Casimir bounds for Fe₁₃ as a 13-site fragment of the simple cubic lattice

All 13 sites are Fe³⁺ (s = 5/2). H = Σ J Sᵢ·Sⱼ over 18 bonds (model values, cm⁻¹):
J = 60 on 1–3, 1–5, 2–3, 2–6, 4–5, 4–6, 8–10, 8–12, 9–10, 9–13, 11–12, 11–13
J = 40 on 3–7, 5–7, 6–7, 7–8, 7–9, 7–11
Bound E₀, the lowest of its 1.3×10¹⁰ energies, by splitting H into solvable pieces.

Bounds, including those in the coupled state's steps, are rounded outwards (lower ones down, upper ones up). Gaps, the slack and its shares come from the printed numbers.

If H is a sum of pieces, E₀ is at least the sum of their lowest eigenvalues. S(A) sums the spins on the sites A, so S(A)² = Σ s(s+1) + 2Σ Sᵢ·Sⱼ. Two such spins of sizes a and b, coupled to c (written a ⊗ b → c), have S(A)·S(B) = [c(c+1) − a(a+1) − b(b+1)]/2. Images are under the 72 symmetries generated by (9 11)(10 12), (8 9)(12 13), (2 4)(3 5), (1 2)(5 6) and (1 10)(2 12)(3 8)(4 13)(5 9)(6 11).

Minimizing each bond, E₀ ≥ −12×60×(5/2)×(5/2 + 1) − 6×40×(5/2)×(5/2 + 1) = −8400. That would need S₇·S(3,5,6,8,9,11) = −6×8.75 = −52.5, below its minimum −40.

A star is a site with some of its neighbours. A linear program shares the couplings among stars:
  40 S₃·S(1,2,7) ≥ −40×(5/2)×(15/2 + 1) = −850 [6 images]
  20 S₁·S(3,5) ≥ −20×(5/2)×(5 + 1) = −300; likewise S₂·S(3,6), S₄·S(5,6), S₁₀·S(8,9), S₁₂·S(8,11) and S₁₃·S(9,11)
Pairs in several pieces get their full J: 40 + 20 = 60 on 1–3 (and pairs equivalent by symmetry). So E₀ ≥ −6×850 − 6×300 = −6900. Bicliques such as S(1,7)·S(3,5) gain nothing.

Any state's mean energy bounds E₀ from above. A collinear state with 3, 5, 6, 8, 9, 11 down satisfies every bond and gives −12×375 − 6×250 = −6000. In a coupled state Sᵢ acts as gᵢS(A) (projection theorem), with g = 1 at first. Joining A to B adds the energy K times the product S(A)·S(B), where K = Σ J gᵢgⱼ over the bonds between them:
  Align S(1,2) to 5: g = 1/2.
  Align S(5,6) to 5: g = 1/2.
  Align S(7,10,12) to 15/2: g = 1/3.
  Align S(9,11) to 5: g = 1/2.
  S(7,10,12) with S₈, 15/2 ⊗ 5/2 → 5: product (30 − 63.75 − 8.75)/2 = −21.25, K = 40×(1/3) + 2×60×(1/3) = 160/3, energy −3400/3; g scales by (63.75 − 21.25)/30 = 17/12 and −5/12.
  S(7,8,10,12) with S₁₃, 5 ⊗ 5/2 → 15/2: product (63.75 − 30 − 8.75)/2 = 12.5, K = 0, energy 0; g scales by (30 + 12.5)/63.75 = 2/3 and 1/3.
  S(7,8,10,12,13) with S(9,11), 15/2 ⊗ 5 → 5/2: product (8.75 − 63.75 − 30)/2 = −42.5, K = 2×40×(17/54)×(1/2) + 2×60×(17/54)×(1/2) + 2×60×(1/3)×(1/2) = 1390/27, energy −59075/27; g scales by (63.75 − 42.5)/8.75 = 17/7 and −10/7.
  S(1,2) with S(7…13), 5 ⊗ 5/2 → 15/2: product (63.75 − 30 − 8.75)/2 = 12.5, K = 0, energy 0; g scales by (30 + 12.5)/63.75 = 2/3 and 1/3.
  S(1,2,7…13) with S₃, 15/2 ⊗ 5/2 → 5: product (30 − 63.75 − 8.75)/2 = −21.25, K = 2×60×(1/3) + 40×(289/1134) = 28460/567, energy < −1066.62; g scales by (63.75 − 21.25)/30 = 17/12 and −5/12.
  S(1,2,3,7…13) with S₄, 5 ⊗ 5/2 → 15/2: product (63.75 − 30 − 8.75)/2 = 12.5, K = 0, energy 0; g scales by (30 + 12.5)/63.75 = 2/3 and 1/3.
  S(1,2,3,4,7…13) with S(5,6), 15/2 ⊗ 5 → 5/2: product (8.75 − 63.75 − 30)/2 = −42.5, K = 2×60×(17/54)×(1/2) + 2×60×(1/3)×(1/2) + 2×40×(4913/20412)×(1/2) > 48.5165, energy < −2061.95.
So E₀ ≤ −3400/3 − 59075/27 − 1066.62 − 2061.95 < −6449.8, with S = 5/2.

method | certified E₀ | relative gap to −6666.3
18 bonds | ≥ −8400.0 | 26%
+ 87 stars | ≥ −6900.0 | 3.5%
+ 6 bicliques | ≥ −6900.0 | 3.5%
+ mixtures of S(A)², S(B)², S(A)·S(B) on pairs, ≤ 6 connected sites, stars or bicliques (<0.1 s) | ≥ −6900.0 | 3.5%
SDP, ⟨O†O⟩ ≥ 0 for O linear in the spins (9 moments, <0.1 s) | ≥ −8400.1 | 26%
SDP, O quadratic (156 moments, 0.1 s) | ≥ −6677.4 | 0.17%
collinear | ≤ −6000.0 | 10%
coupled | ≤ −6449.8 | 3.2%
matrix-product state (80 multiplets kept, S = 5/2, 3 s) | ≤ −6666.3 | 0

Uncertified ⟨Sᵢ·Sⱼ⟩, averaged over images, in the matrix-product state (coupled state in brackets): −7.14 (−6.95) on 1–3, −6.35 (−6.02) on 3–7. The last split's slack, −6666.3 + 6900 = 233.7, divides among its pieces by how far their means in that state (from unrounded correlations) exceed their minima:
piece | mean | minimum | share with images
40 S₃·S(1,2,7) | −825.4 | −850 | 63%
20 S₁·S(3,5) | −285.6 | −300 | 37%